Handy–Bessis bounds for the well 0.5x⁴ − 0.5x³ − 5x

A particle on the whole line has H = ½p² + V, with V = 0.5x⁴ − 0.5x³ − 5x and ħ = m = 1. Bound the lowest level, E₀.

Bounds, including derived ones, are rounded outwards (lower ones down, upper ones up). Widths come from the printed numbers.

The lowest state has no node, so μₜ = ∫xᵗψ dx are the moments of a positive measure. For a test function h, (H − E)h = R with
  R = −0.5h″ + (0.5x⁴ − 0.5x³ − 5x − E)h.
At E = E₀, ∫Rψ dx = 0. Taking h = xᵗ gives
  0.5μₜ₊₄ − 0.5μₜ₊₃ − 5μₜ₊₁ − Eμₜ − 0.5t(t − 1)μₜ₋₂ = 0
With μ₀ = 1, in terms of E, μ₁, μ₂ and μ₃,
  μ₄ = 2E + 10μ₁ + μ₃
  μ₅ = 2E + 10μ₁ + 2Eμ₁ + 10μ₂ + μ₃
  μ₆ = 2 + 2E + 10μ₁ + 2Eμ₁ + 10μ₂ + 2Eμ₂ + 11μ₃
  μ₇ = 2 + 22E + 116μ₁ + 2Eμ₁ + 10μ₂ + 2Eμ₂ + 21μ₃ + 2Eμ₃

Their Hankel matrix must be positive. For instance,
  μ₂μ₄ − μ₃² = 2Eμ₂ + 10μ₁μ₂ + μ₂μ₃ − μ₃² ≥ 0
  μ₄μ₆ − μ₅² = 4E + 20μ₁ − 4E²μ₁ − 20Eμ₂ + 4E²μ₂ + 2μ₃ + 20Eμ₃ − 20Eμ₁² − 4E²μ₁² − 100μ₁μ₂ − 20Eμ₁μ₂ + 100μ₁μ₃ − 2Eμ₁μ₃ − 100μ₂² − 10μ₂μ₃ + 2Eμ₂μ₃ + 10μ₃² ≥ 0
Where that fails, some h has R > 0, which the integral above forbids at E₀. At E = −6,
  h = x⁴ − 6x³ + 10x² − 3.4x + 2
  h″ = 12x² − 36x + 20
  R = 0.5x⁸ − 3.5x⁷ + 8x⁶ − 11.7x⁵ + 38.7x⁴ − 87x³ + 71x² − 12.4x + 2
R is positive, with minimum 0.13 at x ≈ 1.68. As h > 0 too, the local energy E + R/h exceeds E, and E₀ > −6 (Barta).
At E = −3.6,
  h = x⁶ − 10x⁵ + 35x⁴ − 50x³ + 30x² − 20x + 10
  h″ = 30x⁴ − 200x³ + 420x² − 300x + 60
  R = 0.5x¹⁰ − 5.5x⁹ + 22.5x⁸ − 47.5x⁷ + 93.6x⁶ − 236x⁵ + 376x⁴ − 235x³ − 2x² + 28x + 6
R is positive, with minimum 0.27 at x ≈ 2.22. Here h changes sign at x ≈ 0.727 and 2.42. Kept only where h < 0, so that hR < 0, the test function is a trial state of energy below E, so E₀ < −3.6.
The table has the best bounds found as more moments are used, each with an exactly checked h. Diagonalization guides the search for E. The interval's width is relative to the first excitation energy, E₁ − E₀ ≈ 3.07.

moments up to | matrix size | E₀ | width | seconds
x⁴ | 3 | ≥ −6.8 | — | 0.01
x⁶ | 4 | ≥ −6.8 | — | 0.02
x⁸ | 5 | ≥ −5.9 | — | 0.02
x¹⁰ | 6 | [−5.8, −4.0] | 0.59 | 0.03
x¹² | 7 | [−5.43, −4.73] | 0.23 | 0.03
x¹⁴ | 8 | [−5.24, −4.91] | 0.11 | 0.03
x¹⁶ | 9 | [−5.23, −5.103] | 0.041 | 0.04
x²⁰ | 11 | [−5.156, −5.132] | 0.0078 | 0.06
x²⁴ | 13 | [−5.1433, −5.1396] | 0.0012 | 0.08
x²⁸ | 15 | [−5.14226, −5.14171] | 1.8×10⁻⁴ | 0.1
x³² | 17 | [−5.142134, −5.142052] | 2.7×10⁻⁵ | 0.2
x⁴⁰ | 21 | [−5.1420858, −5.1420842] | 5.2×10⁻⁷ | 0.3

Any positive factor may multiply both the measure and the test function, which changes the recursion. With moments up to x¹⁶, and factors scaled to the diagonalized state's size:

factor | E₀ | width
exp(−0.04x²) | [−5.22, −5.108] | 0.036
exp(−0.1x²) | [−5.20, −5.108] | 0.030
exp(−0.3x²) | [−5.156, −5.103] | 0.017

With the factor exp(−0.3x²),
  R = −0.5h″ + 0.6xh′ + (0.5x⁴ − 0.5x³ − 0.18x² − 5x + 0.3 − E)h
  0.5μₜ₊₄ − 0.5μₜ₊₃ − 0.18μₜ₊₂ − 5μₜ₊₁ + [0.3(2t + 1) − E]μₜ − 0.5t(t − 1)μₜ₋₂ = 0
At E = −5.5,
  h = x⁶ − 6x⁵ + 10x⁴ − 4x³ + 4x² − x + 1.5
  h′ = 6x⁵ − 30x⁴ + 40x³ − 12x² + 8x − 1
  h″ = 30x⁴ − 120x³ + 120x² − 24x + 8
  R = 0.5x¹⁰ − 3.5x⁹ + 7.82x⁸ − 10.92x⁷ + 41.6x⁶ − 104.58x⁵ + 87.53x⁴ + 9.03x³ − 27.27x² − 1.9x + 4.7
R is positive, with minimum 0.45 at x ≈ 1.72. Also h > 0, so E₀ > −5.5.
At E = −4.9,
  h = x⁸ − 10x⁷ + 36x⁶ − 57x⁵ + 46x⁴ − 34x³ + 18x² − 18x + 6.4
  h′ = 8x⁷ − 70x⁶ + 216x⁵ − 285x⁴ + 184x³ − 102x² + 36x − 18
  h″ = 56x⁶ − 420x⁵ + 1080x⁴ − 1140x³ + 552x² − 204x + 36
  R = 0.5x¹² − 5.5x¹¹ + 22.82x¹⁰ − 49.7x⁹ + 105.02x⁸ − 303.74x⁷ + 591.52x⁶ − 499.28x⁵ − 11.44x⁴ + 242.04x³ − 71.952x² − 34.4x + 15.28
R is positive, with minimum 0.47 at x ≈ 1.20. Here h changes sign at x ≈ 0.446 and 2.77, so E₀ < −4.9.

moments up to | E₀ with this factor | width | seconds
x⁴ | ≥ −7.1 | — | 0.01
x⁶ | [−6.2, 2.8] | 2.9 | 0.03
x⁸ | [−6.1, −4.0] | 0.68 | 0.03
x¹⁰ | [−5.37, −4.1] | 0.41 | 0.03
x¹² | [−5.33, −4.97] | 0.12 | 0.03
x¹⁴ | [−5.23, −5.08] | 0.049 | 0.04
x¹⁶ | [−5.156, −5.103] | 0.017 | 0.04
x²⁰ | [−5.1451, −5.1383] | 0.0022 | 0.07
x²⁴ | [−5.1428, −5.14188] | 3.0×10⁻⁴ | 0.09
x²⁸ | [−5.14214, −5.142038] | 3.3×10⁻⁵ | 0.1
x³² | [−5.1420878, −5.142076] | 3.8×10⁻⁶ | 0.2
x⁴⁰ | [−5.14208512, −5.14208497] | 4.9×10⁻⁸ | 0.3

Let E* be the lowest level for V = 0.5x⁴ − 0.5x³ − 2.5x. With test functions exp(−0.3x²) h,
  R = −0.5h″ + 0.6xh′ + (0.5x⁴ − 0.5x³ − 0.18x² − 2.5x + 0.3 − E)h
  0.5μₜ₊₄ − 0.5μₜ₊₃ − 0.18μₜ₊₂ − 2.5μₜ₊₁ + [0.3(2t + 1) − E]μₜ − 0.5t(t − 1)μₜ₋₂ = 0
  μ₄ = −0.6 + 2E + 5μ₁ + 0.36μ₂ + μ₃
  μ₅ = −0.6 + 2E + 3.2μ₁ + 2Eμ₁ + 5.36μ₂ + 1.36μ₃
  μ₆ = (740 + 1700E + 3125μ₁ + 1250Eμ₁ + 1556μ₂ + 1250Eμ₂ + 4200μ₃)/625
At E = −2.5,
  h = x² + 0.5
  h′ = 2x
  h″ = 2
  R = 0.5x⁶ − 0.5x⁵ + 0.07x⁴ − 2.75x³ + 3.91x² − 1.25x + 0.4
R is positive, with minimum 0.089 at x ≈ 1.34. Also h > 0, so E* > −2.5.
At E = −0.7,
  h = x⁴ − 3x² − 4x
  h′ = 4x³ − 6x − 4
  h″ = 12x² − 6
  R = 0.5x⁸ − 0.5x⁷ − 1.68x⁶ − 3x⁵ + 5.94x⁴ + 8.22x³ − 2.6x² − 6.4x + 3
R is positive, with minimum 0.40 at x ≈ 0.542. Here h changes sign at x ≈ 0 and 2.20, so E* < −0.7.
Moments up to x⁴⁰ put E* in [−1.66181886, −1.66181878], and E* − E₀ in [3.48026611, 3.48026634].